Lower bounds from smaller clusters, for K⁺ K⁺ π⁻ π⁻

Four point charges move in continuous three-dimensional space, with H = Σ pᵢ²/2mᵢ + Σᵢ<ⱼ qᵢqⱼ/rᵢⱼ and ħ = 1. Particles 1 to 4 are K⁺, K⁺, π⁻, π⁻, with charges +1, +1, −1, −1 and masses 4.672, 4.672, 1.321, 1.321 in muon masses, so that energies are in muonic hartree. Only Coulomb forces act, and nothing decays. E is the bottom of the spectrum, at zero total momentum, with identical particles symmetric in space. Labels such as 13 name groups of particles. Bound E by splitting H.

Bounds are rounded outwards (lower ones down, upper ones up). Gaps, and percentages of them, come from the printed numbers.

If H is split into pieces, E is at least the sum of their ground energies. An attraction −g/r with kinetic energy νk²/2, where the momentum k is conjugate to the separation, has the ground energy −g²/(2ν). An isolated pair has ν = 1/mᵢ + 1/mⱼ:
attracting pairs | g | ν | energy alone
13, 14, 23, 24 | 1 | 1/4.672 + 1/1.321 | −0.5149

Drop the repulsions (12, 34) and divide each particle's kinetic energy equally among its attractions. Rounded down, the pairs get ν₁₃ = ν₁₄ = ν₂₃ = ν₂₄ = 0.4855, so E ≥ −½[4 × 1/0.4855] ≥ −4.1195. Tuning the shares was found to gain under 1%.

At zero total momentum p₁ can be eliminated, and any combination Σcₙpₙ with cⱼ − cᵢ = 1 (and c₁ = 0) is conjugate to the separation of i and j. A semidefinite program picks
k₁₃ = 0.4p₂ + p₃ + 0.25p₄, ν₁₃ = 0.668
k₁₄ = 0.4p₂ + 0.25p₃ + p₄, ν₁₄ = 0.668
k₂₃ = −0.4p₂ + 0.6p₃ − 0.15p₄, ν₂₃ = 0.668
k₂₄ = −0.4p₂ − 0.15p₃ + 0.6p₄, ν₂₄ = 0.668
To three decimals, Σνk² is 0.428p₂² + 0.965p₃² + 0.965p₄² + 0.428p₂·p₃ + 0.428p₂·p₄ + 0.428p₃·p₄, and twice the kinetic energy is 0.428p₂² + 0.971p₃² + 0.971p₄² + 0.428p₂·p₃ + 0.428p₂·p₄ + 0.428p₃·p₄. Unrounded, the latter minus the former is positive semidefinite. So E ≥ −½[4 × 1/0.668] ≥ −2.9941.

A triple can also keep part of a repulsion. Each takes a positive part of the kinetic form, which fixes its three ν (rounded here, with their shares of the isolated values; the rest of each is spent in triples that lack that pair). Its energy is at least inf (hφ)/φ for its Hamiltonian h and any φ > 0 (Barta). Here log φ is a polynomial of 255 terms in compactified distances, and Bernstein expansions verify the infimum. With optimized shares:
134 (and likewise 234): potential −0.44/r₁₃ − 0.44/r₁₄ + 0.5/r₃₄, with ν₁₃ = 0.3477 (36%), ν₁₄ = 0.3477 (36%), ν₃₄ = 0.0788 (5.2%). Its pair 13 alone would have −0.2784, and the triple is above −0.28096.
123 (and likewise 124): potential −0.56/r₁₃ − 0.56/r₂₃ + 0.5/r₁₂, with ν₁₃ = 0.5759 (59%), ν₂₃ = 0.5759 (59%), ν₁₂ = 0.0210 (4.9%). Its pair 13 alone would have −0.2723, and the triple is above −0.34224.
So E ≥ −2 × 0.28096 − 2 × 0.34224 ≥ −1.2464.

Alternatively, keep all six forces. At each distance R of its nuclei, a hydrogen molecule's electrons lie above the clamped curve W(R), which includes 1/R and is bounded below separately. Let −ε(s) be the resulting lower bound on the nuclear motion sk²/2 + W, so that ε(0) = 1.1746. Let 3 and 4 play the molecule's electrons, with an inverse mass of at least a = 0.757, and keep only the relative motion of 1 and 2, whose inverse masses, rounded down, add up to ν = 0.428. Scaling gives s = ν/a ≥ 0.56, and E ≥ −ε/a = −1.0148/0.757 ≥ −1.3406. Better, give a share θ of the whole potential to this molecule, with a = 0.7527, and the rest to a second, of opposite charges, in which 1 and 2 play the electrons, with inverse mass b = 0.1912. What is left lets the nuclei vibrate with s = (0.428 − 2b)/a ≥ 0.06 and (1.514 − 2a)/b ≥ 0.044. So E ≥ −1.1066θ²/a − 1.1155(1 − θ)²/b, whose maximum, near θ = 0.799, is at least −1.1743.

From above, 200 correlated Gaussians give E ≤ −1.0795, in ball arithmetic. Relative to that energy:
pieces | E ≥ | gap | seconds
pairs, equal shares | −4.1195 | 282% | –
pairs, mixed momenta | −2.9941 | 177% | 0.02
triples | −1.2464 | 15% | 52
one hydrogen molecule | −1.3406 | 24% | –
two hydrogen molecules | −1.1743 | 8.8% | –
Thus −1.1743 ≤ E ≤ −1.0795, from the row for two hydrogen molecules. Triples close 91% of the gap that pairs leave.

The rest is uncertified. The triples' own trial energies add up to −1.2395, so up to about 4.1% of their gap comes from bounding them, and the rest from the splitting. With the repulsions dropped, the best triples would give about −2.86. In the Gaussian state the repulsion is 0.513 (12) and 0.479 (34), or 52% of the pairs' gap of 1.9146. Each triple's mean in that state exceeds its bound. The last column is the loss, relative to |E|, of the best splitting without that triple and its copies.
triple | mean | excess, over all copies | loss without it
134 (×2) | −0.22839 | 0.10514 | 50%
123 (×2) | −0.31140 | 0.06168 | 75%

The relaxations' optimal ⟨1/r⟩, beside the Gaussian state's:
pairs | coupling | pairs' optimum | triples' optimum | Gaussians
12 | +1 | dropped | 0.50 | 0.513
13, 14, 23, 24 | −1 | 1.50 | 0.83 | 0.788
34 | +1 | dropped | 0.35 | 0.479